The equation of state of the mass-imbalanced Hubbard model on a two-dimensional net with four-rings and two sites per cell

Spin-½ electrons move on an infinite two-dimensional lattice with sites A and B in each cell. Each cell's bonds, with the far end's cell offset in brackets, are of two types:
  α: A–B, A–B(0,1)
  β: B–B(1,0), B–B(1,1)
Coordination numbers are 2 for A, and 6 for B.

  H = Σ_bonds [−t↑ T↑_ij − t↓ T↓_ij] + Σ_sites U d_i,

with T↑_ij = c†_i↑ c_j↑ + h.c., T↓_ij = c†_i↓ c_j↓ + h.c., n_i = n_i↑ + n_i↓ and d_i = n_i↑ n_i↓. Here t↑ = 1, t↓ = 0.4 and U = 2. Let e(n) be the ground-state energy per site at n electrons per site. What do bounds on it prove about the chemical potential, the charge gap at n = 1 and phase separation?

Bounds are rounded outwards (lower ones down, upper ones up), and the lines' intercepts down. Percentages come from the printed numbers.

Lower bounds come from Anderson's argument. In a symmetry-averaged state equivalent terms have equal means, so one cell of H − μ Σ n_i has the same mean as any cluster operator h with the same total coefficient for each type of term. That mean is at least the lowest level of h over all particle numbers. The coefficients are optimized on the sites A00 B00 B01 B11, and then on B00 B01 A10 B10 A11 B11 B21 B22, there with T_ij and S_i·S_j allowed on further pairs (T_ij = Σ_σ (c†_iσ c_jσ + h.c.) and S_i the spin at i), in 32 s a point. Sites are named by position, so B10 is site B of cell (1,0). Upper bounds are from mean-field states or strips in matrix-product states of bond dimension up to 64. The gap between the two is given relative to the energy that the upper bound gains over uncorrelated sites, filled at random so as to minimize just the on-site terms.

At n = 1, with sites numbered from 1 as listed, the coefficients on four sites, at μ = 1, round to
  h = −0.8(T↓_12 + T↓_13)/2 − 0.8(T↓_24 + T↓_34)/2 − 2(T↑_12 + T↑_13)/2 − 2(T↑_24 + T↑_34)/2 + 2 d_1 + 2 d_4 − n_1 − n_4.
With 0, 1, 2, … electrons the lowest levels are about 0.00, −2.56, −3.73, −4.180, −4.180, −4.180, −3.73, −2.56, 0.00. The proved minimum gives e ≥ [−4.1797 + 1 × 2]/2 ≥ −1.090.

The table's other lower bounds, including all those on 8 sites, come from separate certificates that are not shown. Unless stated otherwise, what follows uses the better lower bound in each row. Each certificate holds at every density, as a line of slope μ below e(n).
n | lower bound, 4 sites | lower bound, 8 sites | upper bound | uncorrelated sites | gap | the better bound's line
1/4 | −1.029 | −0.778 | −0.634 | 0 | 23% | −0.361 − 1.668n
1/2 | −1.303 | −0.994 | −0.814 | 0 | 22% | −0.851 − 0.286n
3/4 | −1.209 | −0.979 | −0.791 | 0 | 24% | −1.198 + 0.291n
1 | −1.090 | −0.827 | −0.650 | 0 | 27% | −1.827 + n
5/4 | −0.709 | −0.479 | −0.291 | 0.500 | 24% | −2.616 + 1.709n
Exactly, e(0) = 0 and e(2) = 2.

Since e is convex, its slopes on either side of n lie between those of any chords to a lower and a higher density. The best chords give:
  n = 1/4: μ ≥ (−0.778 − 0)/0.25 ≥ −3.12 and μ ≤ (−0.814 + 0.778)/0.25 ≤ −0.14
  n = 1/2: μ ≥ (−0.994 + 0.634)/0.25 ≥ −1.44 and μ ≤ (−0.650 + 0.994)/0.5 ≤ 0.69
  n = 3/4: μ ≥ (−0.979 + 0.814)/0.25 ≥ −0.66 and μ ≤ (−0.650 + 0.979)/0.25 ≤ 1.32
  n = 1: μ ≥ (−0.827 + 0.814)/0.5 ≥ −0.03 and μ ≤ (−0.291 + 0.827)/0.25 ≤ 2.15
  n = 5/4: μ ≥ (−0.479 + 0.650)/0.25 ≥ 0.68 and μ ≤ (2 + 0.479)/0.75 ≤ 3.31
The charge gap at n = 1, the jump of the slope, is at most 2.15 + 0.03 = 2.18. Chords cannot show that it is positive.

If two densities coexist, e is linear between them. That rules out these pairs, and any that enclose them:
  0 and 1/2: mixed with weights 1/2 and 1/2, they have energy at least −0.497, but e(1/4) ≤ −0.634;
  1/4 and 1: mixed with weights 2/3 and 1/3, they have energy at least −0.795, but e(1/2) ≤ −0.814;
  1 and 2: mixed with weights 3/4 and 1/4, they have energy at least −0.121, but e(5/4) ≤ −0.291.

At a given μ the density minimizes e − μn. A line a + sn and a trial value Φ of e − μn then require a + (s − μ)n ≤ Φ.
  At μ = −1 the state with n = 1/4 reaches −0.384, so n ≥ (−0.384 + 0.361)/(−1.668 + 1) ≥ 0.03 and n ≤ (−0.384 + 1.198)/(0.291 + 1) ≤ 0.64.
  At μ = −0.3 the state with n = 1/2 reaches −0.664, so n ≥ (−0.664 + 0.361)/(−1.668 + 0.3) ≥ 0.22 and n ≤ (−0.664 + 1.827)/(1 + 0.3) ≤ 0.90.
  At μ = 0.4 the state with n = 3/4 reaches −1.091, so n ≥ (−1.091 + 0.361)/(−1.668 − 0.4) ≥ 0.35 and n ≤ (−1.091 + 2.616)/(1.709 − 0.4) ≤ 1.17.
  At μ = 1 the state with n = 1 reaches −1.650, so n ≥ (−1.650 + 1.198)/(0.291 − 1) ≥ 0.63 and n ≤ (−1.650 + 2.616)/(1.709 − 1) ≤ 1.37.